A Jastrow factor for the transverse-field Ising model on a graph of eight sites and eight bonds

Each site has a spin ½ with Pauli matrices X, Y, Z, and a string is a product of these. Enclose the lowest eigenvalue E₀ of
  (a) H = −2Z₁Z₂ + Z₂Z₃ + Z₂Z₄ − 2Z₃Z₅ + Z₃Z₆ + Z₄Z₆ − 2Z₄Z₇ − 2Z₆Z₈ − X₁ − X₂ − X₃ − X₄ − X₅ − X₆ − X₇ − X₈
  (b) H = −Z₁Z₂ + Z₂Z₃ − Z₂Z₄ − Z₃Z₅ − Z₃Z₆ + Z₄Z₆ − Z₄Z₇ − Z₆Z₈ − 4X₁ − 2X₂ − 2X₃ − 2X₄ − 4X₅ − 2X₆ − 4X₇ − 4X₈

Bounds are rounded outwards (lower ones down, upper ones up). Percentages come from the rounded numbers as printed.

(a) Call a bond broken if its ZZ term is positive, and let ψ be the product of a factor x for each broken bond. No off-diagonal element of H is positive, so the least value of Hψ/ψ is a lower bound (Barta). Flipping a spin multiplies ψ by x for each of its bonds that breaks, and by 1/x for each that heals. Divide the size of each ZZ coupling into shares for its first and second site. Then Hψ/ψ is a sum over sites of a field term, the coefficient of X times those factors, and a bond term, the shares of the broken bonds minus those of the others. Each site can be minimized separately. Take
bond | x | shares of its two sites
1–2 | 2/5 | 1, 1
2–3 | 4/5 | 1/2, 1/2
2–4 | 4/5 | 1/2, 1/2
3–5 | 2/5 | 1, 1
3–6 | 4/5 | 1/2, 1/2
4–6 | 4/5 | 1/2, 1/2
4–7 | 2/5 | 1, 1
6–8 | 2/5 | 1, 1
Each line names a site's bonds, and gives its field term plus its bond term for every pattern, in binary order with 1 for broken (00, 01, 10, 11 for two bonds):
  sites 1 (1–2), 5 (3–5), 7 (4–7) and 8 (6–8), x = (2/5), shares (1): −2/5 − 1, −5/2 + 1; least −3/2
  site 2 (1–2, 2–3, 2–4), x = (2/5, 4/5, 4/5), shares (1, 1/2, 1/2): −32/125 − 2, −2/5 − 1, −2/5 − 1, −5/8, −8/5, −5/2 + 1, −5/2 + 1, −125/32 + 2; least −282/125
  site 3 (2–3, 3–5, 3–6), x = (4/5, 2/5, 4/5), shares (1/2, 1, 1/2): −32/125 − 2, −2/5 − 1, −8/5, −5/2 + 1, −2/5 − 1, −5/8, −5/2 + 1, −125/32 + 2; least −282/125
  sites 4 (2–4, 4–6, 4–7) and 6 (3–6, 4–6, 6–8), x = (4/5, 4/5, 2/5), shares (1/2, 1/2, 1): −32/125 − 2, −8/5, −2/5 − 1, −5/2 + 1, −2/5 − 1, −5/2 + 1, −5/8, −125/32 + 2; least −282/125
So E₀ ≥ −3/2 − 282/125 − 282/125 − 282/125 − 3/2 − 282/125 − 3/2 − 3/2 = −15.024.

For an upper bound, take these blocks side by side (unnormalized, with Z = 1 on ↑):
  7|↑↑⟩ + |↑↓⟩ + 2|↓↑⟩ + |↓↓⟩ on sites 1 and 2, with ⟨X₁⟩ = 6/11, ⟨X₂⟩ = 18/55, ⟨Z₂⟩ = 51/55, ⟨Z₁Z₂⟩ = 9/11
  |↑↑⟩ + |↑↓⟩ + 2|↓↑⟩ + 7|↓↓⟩ on sites 3 and 5, with ⟨X₃⟩ = 18/55, ⟨Z₃⟩ = −51/55, ⟨X₅⟩ = 6/11, ⟨Z₃Z₅⟩ = 9/11
  |↑↑⟩ + |↑↓⟩ + 2|↓↑⟩ + 7|↓↓⟩ on sites 4 and 7, with ⟨X₄⟩ = 18/55, ⟨Z₄⟩ = −51/55, ⟨X₇⟩ = 6/11, ⟨Z₄Z₇⟩ = 9/11
  7|↑↑⟩ + 2|↑↓⟩ + |↓↑⟩ + |↓↓⟩ on sites 6 and 8, with ⟨X₆⟩ = 18/55, ⟨Z₆⟩ = 51/55, ⟨X₈⟩ = 6/11, ⟨Z₆Z₈⟩ = 9/11
A term's mean is the product of its parts' means in the blocks. This gives ⟨H⟩ = −2·(9/11) + (51/55)·(−51/55) + (51/55)·(−51/55) − 2·(9/11) + (−51/55)·(51/55) + (−51/55)·(51/55) − 2·(9/11) − 2·(9/11) − 6/11 − 18/55 − 18/55 − 18/55 − 6/11 − 18/55 − 6/11 − 6/11 ≤ −13.4757.

Hence −15.024 ≤ E₀ ≤ −13.4757, a gap of 11% of the trial energy's depth below the spectrum's mean (at 0). Numerically (uncertified) E₀ ≈ −13.5370, so the lower bound has 96% of the slack.

(b) Take
bond | x | shares of its two sites
1–2 | 4/5 | 3/4, 1/4
2–3 | 4/5 | 1/2, 1/2
2–4 | 4/5 | 1/2, 1/2
3–5 | 4/5 | 1/4, 3/4
3–6 | 4/5 | 1/2, 1/2
4–6 | 4/5 | 1/2, 1/2
4–7 | 4/5 | 1/4, 3/4
6–8 | 4/5 | 1/4, 3/4
The site terms are
  sites 1 (1–2), 5 (3–5), 7 (4–7) and 8 (6–8), x = (4/5), shares (3/4): −16/5 − 3/4, −5 + 3/4; least −17/4
  site 2 (1–2, 2–3, 2–4), x = (4/5, 4/5, 4/5), shares (1/4, 1/2, 1/2): −128/125 − 5/4, −8/5 − 1/4, −8/5 − 1/4, −5/2 + 3/4, −8/5 − 3/4, −5/2 + 1/4, −5/2 + 1/4, −125/32 + 5/4; least −85/32
  site 3 (2–3, 3–5, 3–6), x = (4/5, 4/5, 4/5), shares (1/2, 1/4, 1/2): −128/125 − 5/4, −8/5 − 1/4, −8/5 − 3/4, −5/2 + 1/4, −8/5 − 1/4, −5/2 + 3/4, −5/2 + 1/4, −125/32 + 5/4; least −85/32
  sites 4 (2–4, 4–6, 4–7) and 6 (3–6, 4–6, 6–8), x = (4/5, 4/5, 4/5), shares (1/2, 1/2, 1/4): −128/125 − 5/4, −8/5 − 3/4, −8/5 − 1/4, −5/2 + 1/4, −8/5 − 1/4, −5/2 + 1/4, −5/2 + 3/4, −125/32 + 5/4; least −85/32
So E₀ ≥ −17/4 − 85/32 − 85/32 − 85/32 − 17/4 − 85/32 − 17/4 − 17/4 = −221/8 = −27.625.

For an upper bound, take these blocks side by side:
  5|↑↑↑⟩ + 6|↑↑↓⟩ + 5|↑↓↑⟩ + 4|↑↓↓⟩ + 4|↓↑↑⟩ + 5|↓↑↓⟩ + 6|↓↓↑⟩ + 5|↓↓↓⟩ on sites 1, 2 and 3, with ⟨X₁⟩ = ⟨X₃⟩ = 50/51, ⟨X₂⟩ = 49/51, ⟨Z₂⟩ = ⟨Z₃⟩ = 0, ⟨Z₁Z₂⟩ = 10/51, ⟨Z₂Z₃⟩ = −10/51
  5|↑↑↑⟩ + 4|↑↑↓⟩ + 6|↑↓↑⟩ + 5|↑↓↓⟩ + 5|↓↑↑⟩ + 6|↓↑↓⟩ + 4|↓↓↑⟩ + 5|↓↓↓⟩ on sites 4, 6 and 7, with ⟨X₄⟩ = 49/51, ⟨Z₄⟩ = ⟨Z₆⟩ = 0, ⟨X₆⟩ = ⟨X₇⟩ = 50/51, ⟨Z₄Z₆⟩ = −10/51, ⟨Z₄Z₇⟩ = 10/51
  |↑⟩ + |↓⟩ on site 5, with ⟨X₅⟩ = 1, ⟨Z₅⟩ = 0
  |↑⟩ + |↓⟩ on site 8, with ⟨X₈⟩ = 1, ⟨Z₈⟩ = 0
This gives ⟨H⟩ = −10/51 − 10/51 − 10/51 − 10/51 − 4·(50/51) − 2·(49/51) − 2·(50/51) − 2·(49/51) − 4 − 2·(50/51) − 4·(50/51) − 4 = −1244/51 ≤ −24.3921.

Hence −27.625 ≤ E₀ ≤ −24.3921, a gap of 13% of the trial energy's depth below the spectrum's mean (at 0). Numerically E₀ ≈ −24.8890, so the lower bound has 85% of the slack.